Low levels of a sum of two powers, bounded by tangent power laws

In the continuum in three dimensions, H = −∇² + V(r) (ħ = 1, mass ½), with V(r) = r − 1/r. A level (n,ℓ) has n radial nodes and angular momentum ℓ. Bound (0,0), (0,1), (1,0), (0,2), (1,1), (2,0), (1,2), (0,4) and (1,3), with errors relative to each level's kinetic energy.

Bounds are rounded outwards (lower ones down, upper ones up). Errors and gaps come from the printed numbers.

Here V′ = 1/r² + 1 is positive, and V″ = −2/r³. If V is a convex function of h(r), each tangent c + a h lies below V and bounds every level from below, by min–max. Concavity gives upper bounds. Any contact radius t is valid. The tables round the best t, and give the tangent's a and c, the level in the potential a h, and the bound that results. Errors are measured from the middle of the node count's intervals, in the last table.

For h = −1/r, rV″ + 2V′ = 2 is positive, so V is convex in h. Then a = 1 + t² and c = 2t. The Coulomb levels give E ≥ c − 0.25a²/N², with N = n + ℓ + 1. This is best where t³V′ = t + t³ equals 2N².
level | N | t | a | c | level of a h | lower | error
(0,0) | 1 | 1 | 2.000 | 2.000 | −1.000 | 1.00 | 34%
(0,1) | 2 | 1.83 | 4.349 | 3.660 | −1.182 | 2.47 | 27%
(1,0) | 2 | 1.83 | 4.349 | 3.660 | −1.182 | 2.47 | 63%
(0,2) | 3 | 2.5 | 7.250 | 5.0000 | −1.4601 | 3.53 | 21%
(1,1) | 3 | 2.5 | 7.250 | 5.0000 | −1.4601 | 3.53 | 52%
(2,0) | 3 | 2.5 | 7.250 | 5.0000 | −1.4601 | 3.53 | 75%
(1,2) | 4 | 3.1 | 10.61 | 6.200 | −1.759 | 4.44 | 43%
(0,4) | 5 | 3.6 | 13.96 | 7.200 | −1.949 | 5.25 | 13%
(1,3) | 5 | 3.6 | 13.96 | 7.200 | −1.949 | 5.25 | 36%

For h = r², rV″ − V′ = −3/r² − 1 is negative, so V is concave in h. Then a = 0.5/t³ + 0.5/t and c = 0.5t − 1.5/t. The oscillator gives E ≤ c + M√a, with M = 4n + 2ℓ + 3. This is best where t³V′ = t + t³ equals 0.5M².
level | M | t | a | c | level of a h | upper | error
(0,0) | 3 | 1.45 | 0.5088 | −0.309 | 2.140 | 1.84 | 38%
(0,1) | 5 | 2.2 | 0.2742 | 0.418 | 2.618 | 3.04 | 16%
(1,0) | 7 | 2.8 | 0.2013 | 0.864 | 3.141 | 4.01 | 34%
(0,2) | 7 | 2.8 | 0.2013 | 0.864 | 3.141 | 4.01 | 10%
(1,1) | 9 | 3.3 | 0.16543 | 1.195 | 3.661 | 4.86 | 22%
(2,0) | 11 | 3.8 | 0.1407 | 1.505 | 4.126 | 5.64 | 30%
(1,2) | 11 | 3.8 | 0.1407 | 1.505 | 4.126 | 5.64 | 17%
(0,4) | 11 | 3.8 | 0.1407 | 1.505 | 4.126 | 5.64 | 6.1%
(1,3) | 13 | 4.3 | 0.12257 | 1.801 | 4.551 | 6.36 | 14%

For h = r, V″ = −2/r³ is negative, so V is concave in h. Then a = 1/t² + 1 and c = −2/t. By scaling, E ≤ c + ε a^(2/3), where ε is a node-count bound for −∇² + r.
level | ε | t | a | c | level of a h | upper | error
(0,0) | 2.3382 | 1.35 | 1.549 | −1.481 | 3.130 | 1.65 | 22%
(0,1) | 3.3613 | 2.1 | 1.22676 | −0.9524 | 3.8519 | 2.900 | 5.6%
(1,0) | 4.088 | 2.6 | 1.148 | −0.769 | 4.482 | 3.72 | 15%
(0,2) | 4.2482 | 2.7 | 1.13717 | −0.7407 | 4.6283 | 3.888 | 2.4%
(1,1) | 4.8845 | 3.2 | 1.0977 | −0.625 | 5.198 | 4.58 | 6.7%
(2,0) | 5.5206 | 3.6 | 1.0772 | −0.556 | 5.801 | 5.25 | 11%
(1,2) | 5.6298 | 3.7 | 1.07305 | −0.5405 | 5.9007 | 5.361 | 3.4%
(0,4) | 5.7945 | 3.8 | 1.06925 | −0.5263 | 6.0590 | 5.533 | 0.79%
(1,3) | 6.3322 | 4.1 | 1.05949 | −0.4878 | 6.5809 | 6.094 | 2.1%

A validated node count gives the true levels. They are shown with the gap between the best bounds above, the uncertified kinetic energy and mean radius, and the local power 1 + rV″/V′ there:
level | E between | envelope gap | ⟨T⟩ | ⟨r⟩ | power
(0,0) | 1.397 and 1.398 | 56% | 1.17 | 1.28 | 0.24
(0,1) | 2.8256 and 2.8257 | 33% | 1.32 | 2.07 | 0.62
(1,0) | 3.475 and 3.476 | 79% | 1.59 | 2.53 | 0.73
(0,2) | 3.8505 and 3.8506 | 23% | 1.56 | 2.70 | 0.76
(1,1) | 4.461 and 4.462 | 59% | 1.78 | 3.12 | 0.81
(2,0) | 5.032 and 5.033 | 86% | 2.01 | 3.52 | 0.85
(1,2) | 5.2929 and 5.2930 | 46% | 1.99 | 3.64 | 0.86
(0,4) | 5.5169 and 5.5170 | 14% | 2.03 | 3.77 | 0.87
(1,3) | 6.0470 and 6.0471 | 38% | 2.21 | 4.13 | 0.89

Of the eight steps between these levels in order of energy, the envelopes prove (0,0) < (0,1). Convexity in −1/r itself (Baumgartner–Grosse–Martin) puts (1,0) above (0,1), (1,1) above (0,2), (2,0) above (1,1) and (1,3) above (0,4), in fact by 0.65, 0.61, 0.57 and 0.53. Concavity in r² puts (1,0) below (0,2), (2,0) below (1,2) and (1,2) below (0,4), in fact by 0.38, 0.26 and 0.22.